A spin-5 Bose gas with collision energies 1, 2, 8, 0, 6, 8: bounds for all particle numbers

N bosons of spin f = 5 share one spatial mode, so each has 11 states. With n_F the number of pairs of total spin F = 0, 2, 4, 6, 8, 10,
H = n₀ + 2 n₂ + 8 n₄ + 6 n₈ + 8 n₁₀.
Bound the ground-state energy E_N for every N, and the energy per pair e = lim 2E_N/N².

Bounds are rounded outwards (lower ones down, upper ones up), and the certificate's constant and x_F terms down. Gaps and percentages come from the printed numbers, and pair fractions are rounded to sum to 1.

The energy per pair is linear in the fractions x_F of pairs with each F, and any condensate bounds it from above. In one Zeeman state the x_F are squared Clebsch–Gordan coefficients, and the energies are about 8 for |5⟩, 7.053 for |4⟩, 4.859 for |3⟩, 6.154 for |2⟩, 5.382 for |1⟩ and 5.163 for |0⟩. The lowest has x = (0, 0, 0, 28/85, 24/95, 135/323). Among all superpositions of two Zeeman states, the following have the two lowest interior minima. The state √p |4⟩ + √(1 − p) |−3⟩ has at most (134/19) p² + (7848/1615) (1 − p)² + 3.8449 p(1 − p), which is at most 3.791 at p = 0.364. The state √p |5⟩ + √(1 − p) |−1⟩ has at most 8 p² + 5.3822 (1 − p)² + 5.1598 p(1 − p), which is at most 4.428 at p = 0.341. Varying all 11 amplitudes gives e ≤ 3.788, with x ≈ (<10⁻³, 0.158, 0.001, 0.343, 0.260, 0.238).

For k = 1, …, 10, the rank-k multipole's square, N + 2 Σ R_k(F) n_F with the 6j symbol R_k(F) = 11{5 5 F; 5 5 k}, isn't negative. So G_k = Σ R_k(F) x_F ≥ −1/(N − 1), which tends to 0. Minimizing over the x_F under such conditions bounds e from below. Start from e ≥ 0 at x₆ = 1, and each time impose the violated one that gains most. Bounds come from the unrounded minima.
1. G₁ = (−30 x₀ − 27 x₂ − 20 x₄ − 9 x₆ + 6 x₈ + 25 x₁₀)/30 is −0.3 there. Imposing G₁ ≥ 0 gives e ≥ 2.117, at x₆ = 25/34 and x₁₀ = 9/34. In its place, G₅ (which was −0.38) would give 1.456, G₂ (which was −0.38) would give 0.276 and G₆ (which was −0.096) would give 0.087.
2. G₅ = (−156 x₀ + 22 x₂ + 40 x₄ − 59 x₆ + 66 x₈ + 9 x₁₀)/156 is −0.263 there. Imposing G₅ ≥ 0 gives e ≥ 3.183, at x₆ = 42/85, x₈ = 41/95 and x₁₀ = 24/323. In its place, G₂ (which was −0.13) would give 2.503 and G₆ (which was −0.066) would give 2.454.
3. G₂ = (390 x₀ + 277 x₂ + 60 x₄ − 149 x₆ − 174 x₈ + 225 x₁₀)/390 is −22/65 there. Imposing G₂ ≥ 0 gives e ≥ 3.675, at x₂ ≈ 0.15385, x₆ ≈ 0.36471, x₈ ≈ 0.24210 and x₁₀ ≈ 0.23934.
4. G₆ = (13260 x₀ − 5066 x₂ + 2040 x₄ − 1271 x₆ + 4614 x₈ + 225 x₁₀)/13260 is −0.00543 there. Imposing G₆ ≥ 0 gives e ≥ 3.688, at x₀ ≈ 0.003, x₂ ≈ 0.152, x₆ ≈ 0.361, x₈ ≈ 0.246 and x₁₀ ≈ 0.238.
All 10 now hold. As Σ x_F = 1,
x₀ + 2 x₂ + 8 x₄ + 6 x₈ + 8 x₁₀ ≥ 3.6885 + 3.257 G₁ + 4.235 G₅ + 2.27 G₂ + 2.532 G₆ + 4.6581 x₄,
so for every N, 3.6885 N(N − 1) − 12.294 N ≤ 2E_N ≤ 3.788 N(N − 1). This certificate is rounded.

Unrounded, the best condensate has, for k ≤ 8, G₁ ≈ 0.0047, G₂ ≈ 0.0023, G₃ ≈ 0.050, G₄ ≈ 0.15, G₅ ≈ 0.016, G₆ ≈ 0.0015, G₇ ≈ 0.25, G₈ ≈ 0.062. With its energy rounded up to 3.788, the excess of 0.0995 over 3.6885 comes from the certificate's terms (multiplier times value in the unrounded state), led by 4.235·0.0163 for G₅ (69%), 3.257·0.00470 for G₁ (15%), 4.6581·0.00125 for x₄ (6%), 2.27·0.00227 for G₂ (5%) and 2.532·0.00154 for G₆ (4%). The other 1% is rounding.

Any q of the bosons have at least the q-particle ground energy, so that energy per pair also bounds e. It can be taken for the plain H, or after subtracting the best multiples of the G_k.
q | levels | e ≥, plain | e ≥, with G_k | gap | time
2 | 6 | 0.000 | 3.688 | 6.4% | 1 ms
3 | 18 | 1.029 | 3.691 | 6.2% | 0.1 s
4 | 55 | 2.137 | 3.691 | 6.2% | 0.2 s
6 | 338 | 2.596 | 3.693 | 6.1% | 0.8 s
Gaps are shares of 353/66 − 3.788, the gain over the mean pair energy. So 3.693 ≤ e ≤ 3.788, with the lower bound from the row q = 6, whose own certificate isn't printed. With the energy capped at that upper bound, the linear program proves that the optimal condensate has x₀ ≤ 0.023 and a spin per boson, √(30 G₁), of at most 0.95.

At finite N, the bounds on E_N are:
N | ≥ (same certificate) | ≥ (linear program at this N) | ≤ (diagonalization) | ≤ (condensate)
5 | 6.1 | 10.5 | 25.4 | 37.9
6 | 18.4 | 23.6 | 39.0 | 56.9
8 | 54.1 | 60.9 | 84.9 | 106.1
9 | 77.4 | 85.0 | 111.6 | 136.4
12 | 169.6 | 179.5 | 217.6 | 250.1